Lattice gas on the hcp lattice, with a hard core, V₅ and V₇

The infinite hcp lattice consists of the integer points (x, y, z) with x − y ≡ 0 mod 3 for even z and x − y ≡ 1 mod 3 for odd z, with metric R² = x² + xy + y² + 2z². Each site has an occupation n = 0 or 1, and H = Σ V nᵢnⱼ, counting each pair once, with couplings labelled by symmetry class. No two particles may form a pair of class 1, 1′, 2, 3, 4 or 4′.

class | R² | example | pairs per site
1 | 3 | (0,0,0) to (1,1,0), Δz = 0 | 3
1′ | 3 | (0,0,0) to (1,0,1), Δz = ±1 | 3
2 | 6 | (0,0,0) to (0,2,1) | 3
3 | 8 | (0,0,0) to (0,0,2) | 1
4 | 9 | (0,0,0) to (2,1,1), Δz = ±1 | 6
4′ | 9 | (0,0,0) to (3,0,0), Δz = 0 | 3
5 | 11 | (0,0,0) to (1,1,2) | 6
7 | 15 | (0,0,0) to (1,3,1) | 6

Bound the least energy per site E₀ at each density θ from 0 to close packing, for (V₅, V₇) = (6, −1).

With spatial averages θ = ⟨n⟩ and P = ⟨nᵢnⱼ⟩, the energy per site is E = 6V₅P₅ + 6V₇P₇. An inequality that holds in every state of a small cluster can be averaged over all the cluster's symmetry images. That makes it a linear constraint on these moments in any configuration, periodic or not. Below, a, b, c, … are the values on a cluster's sites, in order, and brackets give the classes of their pairs. Coexisting domains of two structures attain the chord between their points (θ, E). Kanamori's method proves a chord to be E₀ by writing E minus the chord as a sum of nonnegative terms.

For (6, −1), E = 36P₅ − 6P₇. A search of periodic cells suggests these structures, with moments (θ, P₅, P₇):
I: the empty lattice; (0, 0, 0); E = 0
II: particles only at (0,0,0), (1,3,1), with periods (3,0,−2), (3,−3,2), (−2,7,2) (30-site cell, space group P-1); (1/15, 0, 1/60); E = −1/10
III: particles only at (0,0,0), (1,3,3), with periods (2,2,0), (−2,4,0), (0,0,6) (24-site cell, space group Cmcm); (1/12, 0, 0); E = 0
IV: particles only at (1,0,1), with periods (1,1,2), (1,1,−2), (−2,4,0) (8-site cell, space group Fmm2); (1/8, 1/24, 0); E = 3/2

On the 5-site cluster a (0,0,0), b (1,1,0), c (4,−3,1), d (0,0,2), e (1,1,2) [ab, ad, be, de excluded; ae, bd in class 5; ac, bc, cd, ce in 7], the integer N = a+b−c+d+e has ⟨N⟩ = 3θ and ⟨N²⟩ = 5θ + 4P₅ − 8P₇, so N(N−1) ≥ 0 gives L₁ = θ + 2P₅ − 4P₇ ≥ 0.
Chord I–II is exact, as E + (3/2)θ = (3/2)L₁ + 33P₅ ≥ 0.
On a cluster of 26 sites, optimized weights (not listed), checked on all 318 allowed states, give L₂ = 8 − 90θ + 183P₅ − 82P₇ ≥ 0.
Chord II–III is not proved: E − (6θ − 120/221) = (24/221)L₁ + (15/221)L₂ + (5163/221)P₅ ≥ 0 falls 19/442 short, at moments (16/221, 0, 4/221) for which no structure was found.
On the 16-site cluster a (1,0,−1), b (−1,1,−1), c (2,1,−1), d (0,2,−1), e (2,−1,0), f (0,0,0), g (3,0,0), k (1,1,0), l (−1,2,0), m (2,2,0), o (0,3,0), p (1,0,1), r (−1,1,1), s (2,1,1), t (0,2,1), u (1,3,1), add these lines, whose means follow the arrows:
  r − (a + b + c + d + e + f + g + k + l + o + p + s + t) → −12θ
  2cu + ar + as + at + bp + bt + cp + ct + dp + dr + ds → 12P₅
  bg − gr − 2mr → −2P₇
  eo + gl − 2ru → 0, in a further class 6, with R² = 12
  bs − cr → 0, in a further class 8, with R² = 17
Over 46 allowed states the least sum is −1, so L₃ = 1 − 12θ + 12P₅ − 2P₇ ≥ 0.
Chord III–IV is exact, as E − (36θ − 3) = 3L₃ ≥ 0.
On the tetrahedron a (0,0,0), b (3,0,0), c (1,1,0), d (2,−1,2) [ab, ac, bc excluded; ad, bd, cd in 5], N = a+b+c−d has ⟨N⟩ = 2θ and ⟨N²⟩ = 4θ − 6P₅, so N(N−1) ≥ 0 gives L₄ = θ − 3P₅ ≥ 0.
Also 1/8 − θ = (1/8)L₃ + (1/2)L₄ + (1/4)P₇, so IV is close-packed.

A linear program at fixed θ also bounds E₀, starting from the range that the one-site moment leaves each term alone (Fréchet's inequalities). The table gives its bound at the θ of II, III and IV as larger clusters are admitted, and the worst gap there, relative to |E| = 3/2 of IV.

θ | 1/15 | 1/12 | 1/8 | gap
each term alone (Fréchet) | −2/5 | −1/2 | −3/4 | 150%
plus L on ≤ 4 sites | −2/5 | −1/2 | −3/4 | 150%
plus L on ≤ 5 sites | −1/10 | −1/8 | −3/16 | 113%
plus L on ≤ 16 sites | −1/10 | 0 | 3/2 | 0
plus L on ≤ 26 sites | −1/10 | 0 | 3/2 | 0

The searches whose results were kept took 1 s, with candidate clusters and inequalities already listed.